The scattering length of the finite-range potential r³(1 − r) in the s wave, bounded by its Born series

In the continuum in three dimensions, H = −∇² + g v(r) (ħ = 1, mass ½), with v(r) = r³(1 − r) for r < 1 and v = 0 beyond. At zero energy and ℓ = 0 the radial function R approaches 1 − a/r. How tightly do N Born terms confine a at g = 400 and g = −20, and what changes with ℓ = 1?

Bounds are rounded outwards (lower ones down, upper ones up), as is the limit on the eigenvalues x, but coefficients in formulas go to the nearest. Percentages, except shares of μ, come from the printed numbers.

Expand R = Σ(−g)ⁿfₙ from the free solution f₀ = 1. Later orders are bounded and solve −fₙ₊₁″ − 2fₙ₊₁′/r = v fₙ with fₙ₊₁′(1) = −fₙ₊₁(1). Then a = m₀g − m₁g² + m₂g³ − …, with mₙ = fₙ₊₁(1).

v f₀ = r³ − r⁴
f₁ = 1/30 − r⁵/30 + r⁶/42
m₀ = 1/42 ≈ 0.02380952
v f₁ = r³/30 − r⁴/30 − r⁸/30 + 2r⁹/35 − r¹⁰/42
f₂ = 137/138600 − r⁵/900 + r⁶/1260 + r¹⁰/3300 − r¹¹/2310 + r¹²/6552
m₁ = 25/36036 ≈ 0.0006937507
m₂ = 14045/690161472, m₃ ≈ 5.971872×10⁻⁷, m₄ ≈ 1.752513×10⁻⁸, m₅ ≈ 5.142954×10⁻¹⁰, m₆ ≈ 1.509260×10⁻¹¹

These are moments of a positive measure μ on the eigenvalues x of the Birman–Schwinger kernel K = √v (−∇²)⁻¹ √v, and a = ∫ g dμ/(1 + gx). Here Tr K = 1/30 ≈ 0.033333, which exceeds each x, so 0 < x < 1/30. For g > −30, Jensen's inequality for dμ shows that (g/42)/(1 + 25g/858) is below a for repulsion and above it for attraction. For x dμ it gives a ≤ g/42 − (25g²/36036)/(1 + 2809g/95760). For (1 − 30x)dμ, whose mean is (m₁ − 30m₂)/(m₀ − 30m₁) = 9575/344736, it gives a ≥ (24624g/1370083)/(1 + 9575g/344736) + 0.00583689g/(1 + g/30). With m₀m₂ − m₁² ≈ 3.2412×10⁻⁹, m₀m₃ − m₁m₂ ≈ 1.0070×10⁻¹⁰ and m₁m₃ − m₂² ≈ 1.6394×10⁻¹³, the two-point Gauss rule sharpens the first formula to (g/42 + 0.0000460036g²)/(1 + 0.0310697g + 0.0000505807g²). Decimals are shown rounded, while these formulas, the Born sums and the bounds use unrounded ones. The tables use such rules for N moments, fixing nodes at the ends of the range as needed (Radau, Lobatto), and gaps are relative to a as found by direct integration.

At g = 400 the series diverges, its radius being below m₀/m₁ ≈ 34.32:
N | Born sum | lower | upper | gap
1 | 9.524 | 0.664 | 9.53 | 1130%
2 | −101.5 | 0.752 | 1.780 | 131%
3 | 1201 | 0.756 | 0.807 | 6.5%
4 | −14090 | 0.78456 | 0.805 | 2.6%
5 | 165400 | 0.78463 | 0.78551 | 0.11%
6 | −1941000 | 0.7853499 | 0.78550 | 0.019%
7 | 2.279×10⁷ | 0.7853503 | 0.78535625 | 0.00076%
Direct integration (uncertified) gives 0.78535571, so the upper bound has 96% of the slack at N = 4. The hard sphere's a ≤ 1 beats the upper bound up to N = 2.

At g = −20 the sector has no bound state, since 20 < 30:
N | Born sum | lower | upper | gap
1 | −0.4762 | −1.43 | −0.47 | 84%
2 | −0.7537 | −1.31 | −1.1412 | 15%
3 | −0.9165 | −1.159 | −1.14757 | 1.0%
4 | −1.012 | −1.14824 | −1.14780504 | 0.038%
Direct integration (uncertified) gives −1.14780596, so the four-term sum misses by 12% and the Gauss rule by 0.000080%.

With ℓ = 1, R approaches r − a/r², R/r = Σ(−g)ⁿfₙ, f₀ = 1 and −fₙ₊₁″ − 4fₙ₊₁′/r = v fₙ with fₙ₊₁′(1) = −3fₙ₊₁(1):
v f₀ = r³ − r⁴
f₁ = 1/90 − r⁵/40 + r⁶/54
m₀ = 1/216 ≈ 0.004629630
v f₁ = r³/90 − r⁴/90 − r⁸/40 + 47r⁹/1080 − r¹⁰/54
f₂ = 101/1069200 − r⁵/3600 + r⁶/4860 + r¹⁰/5200 − 47r¹¹/166320 + r¹²/9720
m₁ = 31/884520 ≈ 0.00003504726
m₂ = 10033/36300700800, m₃ ≈ 2.192514×10⁻⁹
Now Tr K = 1/90 ≈ 0.011111, so 0 < x < 1/90. For g > −90, (15979g/4109742)/(1 + 4103g/595080) + 0.000741551g/(1 + g/90) ≤ a ≤ g/216 − (31g²/884520)/(1 + 10033g/1272240). At g = 400 that is 0.468 ≤ a ≤ 0.503, around the integrated 0.48945, a gap of 7.2% instead of 6.5%. The Gauss rule (g/216 + 6.86123×10⁻⁶ g²)/(1 + 0.00905223g + 8.82794×10⁻⁶ g²) gives a ≥ 0.48888. Numerically, the largest x is 1/125.9 instead of 1/34.08, and its share of μ 95% instead of 99%.